Casimir bounds for Mn₁₂ as a hexagonal antiprism

Sites 1, 3, 5, 7, 9, 11 are Mn³⁺ (s = 2); sites 2, 4, 6, 8, 10, 12 are Mn²⁺ (s = 5/2). H = Σ J Sᵢ·Sⱼ over 24 bonds (model values, cm⁻¹):
J = −8 on 1–7, 3–9, 5–11
J = 6 on the path 1–2–…–12, 1–6, 1–8, 2–9, 3–10, 4–11, 5–12, 7–12
J = 1 on 2–8, 4–10, 6–12
Bound E₀, the lowest of its 7.3×10⁸ energies, by splitting H into solvable pieces.

Bounds, including those in the coupled state's steps, are rounded outwards (lower ones down, upper ones up). Gaps, the slack and its shares come from the printed numbers.

If H is a sum of pieces, E₀ is at least the sum of their lowest eigenvalues. S(A) sums the spins on the sites A, so S(A)² = Σ s(s+1) + 2Σ Sᵢ·Sⱼ. Two such spins of sizes a and b, coupled to c (written a ⊗ b → c), have S(A)·S(B) = [c(c+1) − a(a+1) − b(b+1)]/2. Images are under the 6 symmetries generated by (1 3 5)(2 4 6)(7 9 11)(8 10 12) and (1 7)(2 12)(3 11)(4 10)(5 9)(6 8).

Minimizing each bond, E₀ ≥ −18×6×2×(5/2 + 1) − 3×8×2×2 − 3×(5/2)×(5/2 + 1) = −878.25. That would need S₂·S(1,3,8,9) = −3×7 − 8.75 = −29.75, below its minimum −23.75.

A star is a site with some of its neighbours. A linear program shares the couplings among stars:
  0.5 S₂·S(1,3,8,9) ≥ −0.5×(5/2)×(17/2 + 1) = −11.875 [6 images]
  5.5 S₁·S(2,6,8) ≥ −5.5×2×(15/2 + 1) = −93.5 [6 images]
  −8 S₁·S₇ ≥ −8×2×2 = −32; likewise S₃·S₉ and S₅·S₁₁
Pairs in several pieces get their full J: 5.5 + 0.5 = 6 on 1–2, 1–6, 1–8; 2×0.5 = 1 on 2–8 (and pairs equivalent by symmetry). So E₀ ≥ −6×11.875 − 6×93.5 − 3×32 = −728.25. No weights do better: ⟨Sᵢ·Sⱼ⟩ = −7 on 1–2, 3–4, 5–6, 7–12, 8–9, 10–11; −5 on 1–6, 1–8, 2–3, 2–9, 3–10, 4–5, 4–11, 5–12, 6–7, 7–8, 9–10, 11–12; 4 on 1–7, 3–9, 5–11; −6.75 on 2–8, 4–10, 6–12 obeys all such inequalities at this energy. But it makes S(1,2,8)² = 23.5 + 2×(−7 − 5 − 6.75) = −14, below its minimum 0.

Adding triangles:
  5.5 S₁·S(2,6,8) ≥ −5.5×2×(15/2 + 1) = −93.5 [6 images]
  0.25 S(1,2,8)² ≥ 0; likewise S(2,8,9)², S(3,4,10)², S(4,10,11)², S(5,6,12)² and S(6,7,12)²
  0.5 S₁·S₆ ≥ −0.5×2×(5/2 + 1) = −3.5; likewise S₂·S₃, S₄·S₅, S₇·S₈, S₉·S₁₀ and S₁₁·S₁₂
  −8 S₁·S₇ ≥ −8×2×2 = −32; likewise S₃·S₉ and S₅·S₁₁
Pairs in several pieces get their full J: 5.5 + 0.5 = 6 on 1–2, 1–6, 1–8; 2×0.5 = 1 on 2–8 (and pairs equivalent by symmetry). Subtract the squares' s(s+1) terms, 1.5×6 + 3×8.75 = 35.25. So E₀ ≥ −6×93.5 − 6×3.5 − 3×32 − 35.25 = −713.25. Bicliques such as S(1,7)·S(6,8) gain nothing.

S(A)², S(B)² and S(A)·S(B) commute, so mixed pieces are solvable too, bonded or not:
  6 S₁·S(2,6,8) + 0.25 S(2,6,8)² is least at 2 ⊗ 15/2 → 11/2: 6×(−17) + 0.25×63.75 = −86.0625 [6 images]
  −8 S₁·S₇ ≥ −8×2×2 = −32; likewise S₃·S₉ and S₅·S₁₁
  −0.5 S₂·S₄ ≥ −0.5×(5/2)×(5/2) = −3.125; likewise S₂·S₆, S₄·S₆, S₈·S₁₀, S₈·S₁₂ and S₁₀·S₁₂
  −S₂·S₁₀ ≥ −(5/2)×(5/2) = −6.25; likewise S₄·S₁₂ and S₆·S₈
Pairs in several pieces get their full J: 0.5 − 0.5 = 0 on 2–4; 2×0.5 = 1 on 2–8; 2×0.5 − 1 = 0 on 2–10 (and pairs equivalent by symmetry). Subtract the squares' s(s+1) terms, 4.5×8.75 = 39.375. So E₀ ≥ −6×86.0625 − 3×32 − 6×3.125 − 3×6.25 − 39.375 = −689.25.

Any state's mean energy bounds E₀ from above. A collinear state with 2, 4, 6, 8, 10, 12 down frustrates 2–8, 4–10, 6–12 and gives −3×32 − 18×30 + 3×6.25 = −617.25. In a coupled state Sᵢ acts as gᵢS(A) (projection theorem), with g = 1 at first. Joining A to B adds the energy K times the product S(A)·S(B), where K = Σ J gᵢgⱼ over the bonds between them:
  Align S(1,7) to 4: g = 1/2, inner bonds −8×4 = −32.
  Align S(2,6,8,12) to 10: g = 1/4, inner bonds 2×1×6.25 = 12.5.
  Align S(3,5,11) to 6: g = 1/3, inner bonds −8×4 = −32.
  S(1,7) with S(2,6,8,12), 4 ⊗ 10 → 6: product (42 − 20 − 110)/2 = −44, K = 6×6×(1/4)×(1/2) = 4.5, energy −198; g scales by (20 − 44)/42 = −4/7 and 11/7.
  S(1,2,6,7,8,12) with S₁₀, 6 ⊗ 5/2 → 17/2: product (80.75 − 42 − 8.75)/2 = 15, K = 0, energy 0; g scales by (42 + 15)/80.75 = 12/17 and 5/17.
  S(1,2,6,7,8,10,12) with S₉, 17/2 ⊗ 2 → 13/2: product (48.75 − 80.75 − 6)/2 = −19, K = 2×6×(33/119) + 6×(5/17) = 606/119, energy < −96.756; g scales by (80.75 − 19)/48.75 = 19/15 and −4/15.
  S(1,2,6…10,12) with S₄, 13/2 ⊗ 5/2 → 9: product (90 − 48.75 − 8.75)/2 = 16.25, K = 1×(19/51) = 19/51, energy 1235/204; g scales by (48.75 + 16.25)/90 = 13/18 and 5/18.
  S(1,2,4,6…10,12) with S(3,5,11), 9 ⊗ 6 → 3: product (12 − 90 − 42)/2 = −60, K = 4×6×(2717/10710)×(1/3) + 3×6×(5/18)×(1/3) − 8×(−26/135)×(1/3) + 2×6×(247/918)×(1/3) > 5.28600, energy < −317.160.
So E₀ ≤ −2×32 + 12.5 − 198 − 96.756 + 1235/204 − 317.160 < −657.36, with S = 3.

method | certified E₀ | relative gap to −674.72
24 bonds | ≥ −878.25 | 30%
+ 132 stars | ≥ −728.25 | 7.9%
+ 12 triangles | ≥ −713.25 | 5.7%
+ 12 bicliques | ≥ −713.25 | 5.7%
18 pieces as above | ≥ −689.25 | 2.2%
SDP, ⟨O†O⟩ ≥ 0 for O linear in the spins (14 moments, <0.1 s) | ≥ −900.29 | 33%
SDP, O quadratic (408 moments, 0.4 s) | ≥ −675.52 | 0.12%
collinear | ≤ −617.25 | 8.5%
coupled | ≤ −657.36 | 2.6%
matrix-product state (80 multiplets kept, S = 3, 3 s) | ≤ −674.72 | 0

Uncertified ⟨Sᵢ·Sⱼ⟩, averaged over images, in the matrix-product state (coupled state in brackets): −5.40 (−5.38) on 1–2, −5.60 (−5.38) on 1–6, 3.93 (3.95) on 1–7, −5.63 (−5.38) on 1–8, 6.09 (6.18) on 2–8. The last split's slack, −674.72 + 689.25 = 14.53, divides among its pieces by how far their means in that state (from unrounded correlations) exceed their minima:
piece | mean | minimum | share with images
6 S₁·S(2,6,8) + 0.25 S(2,6,8)² | −84.18 | −86.0625 | 78%
−8 S₁·S₇ | −31.41 | −32 | 12%
−0.5 S₂·S₄ | −2.95 | −3.125 | 7%
−S₂·S₁₀ | −6.12 | −6.25 | 3%